Orientation of trifluoroacetonitrile in 30 kV/cm

Treat trifluoroacetonitrile (SMILES N#CC(F)(F)F) as a rigid symmetric top with B = 2.934 GHz. A static field of 30 kV/cm acts on its dipole of 1.32 D (B3LYP/def2-SVPD). The coupling is 0.5034 GHz per D·kV/cm. In units of B, rounded, with constants dropped and nuclear spin ignored,

H = J² − 6.79 cos θ,

where θ is the angle between axis and field. The angular momentum J has projection M = 3 on the field and K = 0 on the axis. Bound the lowest energy E in this sector, and its ⟨cos θ⟩. All claims are about this model, not about experiment.

Bounds, including derived ones and the tabulated min U and max U, are rounded outwards (lower ones down, upper ones up). Slacks come from the printed numbers.

Put c = cos θ and write the state's θ dependence as (1 − c²)^(3/2)f(c). Then H takes f to −(1 − c²)f″ + 8cf′ + (12 − 6.79c)f. Dropping the derivatives gives E ≥ 5.21, from c = 1. The field-free state f = 1 has ⟨c⟩ = 0 and ⟨c²⟩ = 1/9, so E ≤ 12.0000.

For f = exp(∫W dc) the local energy is

U = 12 − 6.79c + 8cW − (1 − c²)(W′ + W²),

and Barta's inequalities put E between its least and greatest values on [−1, 1]. The least is concave in W, so finding a good polynomial W is a convex problem.

W = 0.82 gives U = 11.3276 − 0.23c + 0.6724c², with minimum 11.3079 at c = 0.17.

W = 0.8336 − 0.0638c gives U ≈ 11.368911 − 0.014833c + 0.116619c² − 0.106367c³ + 0.00407c⁴, with minima 11.36841 at c = 0.07 and 11.36840 at c = 1.

W = 0.835942 − 0.07516c + 0.01107c² gives U ≈ 11.376361 + 0.0010548c − 0.0017978c² − 0.0132948c³ + 0.0240342c⁴ − 0.001664c⁵ + 0.0001225c⁶, with minima 11.376215 at c = −0.17 and 11.376215 at c = 0.46.

In the table, Ritz's upper bound uses a polynomial f of one degree more than W. Degree 25 gives E ≤ 11.37658146, which is 0.623 below the field-free state's energy. Slack is the distance from min U up to that bound, relative to 0.623. The moments are those of the dual optimum, an uncertified distribution on the lowest points of U.

degree of W | min U | slack | max U | Ritz | ⟨c⟩ | ⟨c²⟩ | time
0 | 11.307 | 11% | 12.23 | 11.405 | 0.196 | 0.038 | 40 ms
1 | 11.3684 | 1.3% | 11.62 | 11.37703 | 0.182 | 0.123 | 60 ms
2 | 11.37621 | 0.060% | 11.413 | 11.3765846 | 0.179 | 0.133 | 90 ms
3 | 11.376527 | 0.0087% | 11.3862 | 11.37658147 | 0.179 | 0.133 | 100 ms
5 | 11.37658096 | 8.0×10⁻⁵% | 11.37694 | 11.37658146 | 0.179 | 0.133 | 200 ms

The state of degree 25 has ⟨c⟩ = 0.179 and ⟨c²⟩ = 0.133. Altogether 11.37658096 ≤ E ≤ 11.37658146, or about 33.38 GHz for trifluoroacetonitrile. Ritz's bound is at least as close as Barta's in every row. The constant W = 6.79/8 would make U flat, and the bound exact, if the cos²θ coupling were W² ≈ 0.720 in place of 0.

E is concave in the coupling x = 6.79 of cos θ, with slope −⟨cos θ⟩. Lower bounds on either side (each from its own W), with the Ritz bound at x (rounded up), therefore enclose the slope. W of degree 0 gives E ≥ 11.77 at x = 3.79 and E ≥ 10.61 at 9.79, so (11.77 − 11.38)/3 ≤ ⟨cos θ⟩ ≤ (11.38 − 10.61)/3, or 0.13 ≤ ⟨cos θ⟩ ≤ 0.26. W of degree 1 gives E ≥ 11.537 at x = 5.79 and E ≥ 11.174 at 7.79, so (11.537 − 11.377)/1 ≤ ⟨cos θ⟩ ≤ (11.377 − 11.174)/1, or 0.160 ≤ ⟨cos θ⟩ ≤ 0.203. W of degree 5 gives E ≥ 11.3783694 at x = 6.78 and E ≥ 11.37479 at 6.8, so (11.3783694 − 11.3765815)/0.01 ≤ ⟨cos θ⟩ ≤ (11.3765815 − 11.37479)/0.01, or 0.17879 ≤ ⟨cos θ⟩ ≤ 0.17915. The mean dipole of trifluoroacetonitrile along the field is between 0.23600 and 0.23648 D.

Gaps and ratios use the printed bounds unless stated. Intermediate decimals and uncertified values are each rounded from full precision. The final lower bound is the table's at degree 5.